Contact forces on a line: energy bounds for ABCD with masses 3 : 1 : 1 : 1

Particles on a continuous line, at zero total momentum, have H = Σpᵢ²/2mᵢ − Σgᵢⱼ δ(xᵢ − xⱼ), with ħ = 1, masses m_A = 3, m_B = 1, m_C = 1 and m_D = 1, and couplings g_AB = 4, g_AC = 4, g_AD = 2, g_BC = 4, g_BD = 0 and g_CD = 1. Bound the bottom E of the spectrum of ABCD, and test its stability.

Bounds given as decimals are rounded outwards (lower ones down, upper ones up), and decimal values of ε down. Percentages come from the printed numbers.

Pairs. If the kinetic energy is shared out as Σaᵢⱼpᵢⱼ², with pᵢⱼ conjugate to xᵢ − xⱼ, each attractive pair contributes at least −g²/4a. With μ the reduced mass, the naive a = 1/(6μ) drops the pairs' overall motion, and Hall and Post's a = (mᵢ + mⱼ)/(2μΣm) does not. Their optimized version also mixes spectators' momenta into each pᵢⱼ (particles are numbered alphabetically). Percentages are gaps to the best upper bound, relative to its size.
The attractive pairs AB, AC, AD, BC and CD get a = (2/9, 2/9, 2/9, 1/3, 1/3) and E ≥ −18 − 18 − 9/2 − 12 − 3/4 = −213/4 (119%), or a = (4/9, 4/9, 4/9, 1/3, 1/3) and E ≥ −9 − 9 − 9/4 − 12 − 3/4 = −33 (36%). With p₁₂ = (p₁ − p₂)/2 + (7/39)p₃ + (7/26)p₄, p₁₃ = (p₁ − p₃)/2 + (7/39)p₂ + (3/13)p₄, p₁₄ = (p₁ − p₄)/2 + (61/140)p₂ + (17/40)p₃, p₂₃ = (p₂ − p₃)/2 − (3/106)p₄ and p₃₄ = (p₃ − p₄)/2 + (101/316)p₁ + (27/79)p₂, the shares can be a = (0.4772, 0.4678, 0.4438, 0.5574, 0.2420), rounded down, and E ≥ −27.40 (13%).

Orderings. Cut space into the orderings of the particles, and split each contact's g into shares y and y′ for the two orderings that meet there. In one ordering, give the particles numbers u that step up by y from left to right. Completing the squares |∂ᵢΨ + 2mᵢuᵢΨ|², with Σmu shifted to 0, absorbs those shares and leaves the energy ε = −2[Σmu² − (Σmu)²/Σm], so E ≥ min ε. One choice is y = g/2. Another is Barta's, 2mᵢuᵢ = −∂ᵢ ln ψ for ψ = exp(−Σκᵢⱼ|xᵢ − xⱼ|) with κ = μg, and then ε is ψ's local energy. Mirror images are counted together.
Here κ = 3 (AB), 3 (AC), 3/2 (AD), 2 (BC), 0 (BD) and 1/2 (CD).
ordering | ε for y = g/2 | 2mu from ψ | its ε
ABCD | −175/4 | −15/2, 1, 9/2, 2 | −22
ABDC | −173/12 | −15/2, 1, 1, 11/2 | −51/2
ACBD | −116/3 | −15/2, 1/2, 5, 2 | −24
ACDB | −50/3 | −15/2, 1/2, 2, 5 | −24
ADBC | −41/3 | −15/2, 1, 1, 11/2 | −51/2
ADCB | −19 | −15/2, 1, 3/2, 5 | −47/2
BACD | −317/12 | −5, −3/2, 9/2, 2 | −25
BADC | −173/12 | −5, −3/2, 1, 11/2 | −57/2
BCAD | −101/3 | −5, −3/2, 9/2, 2 | −19
BDAC | −12 | −5, −2, 3/2, 11/2 | −30
CABD | −68/3 | −11/2, −3/2, 5, 2 | −30
CBAD | −101/3 | −11/2, −1, 9/2, 2 | −21
Halving is limited by ABCD, where u = (0, 2, 4, 9/2) and E ≥ −2[161/4 − (21/2)²/6] = −175/4 (80%). Barta's choice is limited by BDAC, and gives E ≥ −30 (23%).

Best shares. Maximizing min ε, with y + y′ ≥ g at each contact, is a convex problem, whose solution is rounded here. The last column compares its multipliers with the orderings' probabilities in the best one-term trial state, each rounded so that they add up to 1.
ordering | y | ε | probability
ABCD | 1.702, 1.948, −1.149 | −24.40 | 0.091 / 0.095
ABDC | 1.866, −0.139, 2.149 | −24.39 | 0.041 / 0.040
ACBD | 1.679, 2.052, −1.395 | −24.40 | 0.092 / 0.092
ACDB | 1.739, 0.59, 1.395 | −24.40 | 0.040 / 0.040
ADBC | 1.634, 0.139, 2.141 | −24.41 | 0.040 / 0.038
ADCB | 1.593, 0.41, 1.859 | −24.39 | 0.041 / 0.039
BACD | 2.298, 2.309, −0.93 | −24.39 | 0.141 / 0.142
BADC | 2.134, 0.779, 1.93 | −24.39 | 0.065 / 0.059
BCAD | 1.943, 1.691, 0.407 | −24.40 | 0.124 / 0.136
BDAC | 1.212, 1.221, 2.261 | −24.40 | 0.062 / 0.057
CABD | 2.321, 2.385, −1.212 | −24.40 | 0.141 / 0.132
CBAD | 2.057, 1.615, 0.366 | −24.38 | 0.122 / 0.130
So E ≥ −24.41, and with six decimals in y, E ≥ −24.391 (0.28%, 0.09 s).

Upper bounds. The state exp(−Σ c × gap between neighbours) is continuous if each rate c depends only on the two groups that the gap separates, and an ordering then has weight Π1/c, as does its mirror image.
Barta's ψ has c = 15/2 (A|BCD), 5 (B|ACD), 11/2 (C|ABD), 2 (D|ABC), 13/2 (AB|CD), 7 (AC|BD) and 13/2 (AD|BC), and the weighted mean of its ε gives E ≤ −24.18. Rates (7.6, 5.1, 5.3, 2.2, 6.6, 6.8, 6.9) give −24.276, and a sum of six such terms gives −24.323 (7.6 s).

Result. The same method bounds the fragments, whose energies are the break-up thresholds. For the whole cluster, −24.391 ≤ E ≤ −24.323. The thresholds obey E(ABC) ≥ −21.358, E(ACD) ≥ −8.815, E(ABD) ≥ −7.579 and E(CD) + E(AB) ≥ −6.250, and the rest are no lower than the last, so ABCD is stable by at least 2.9.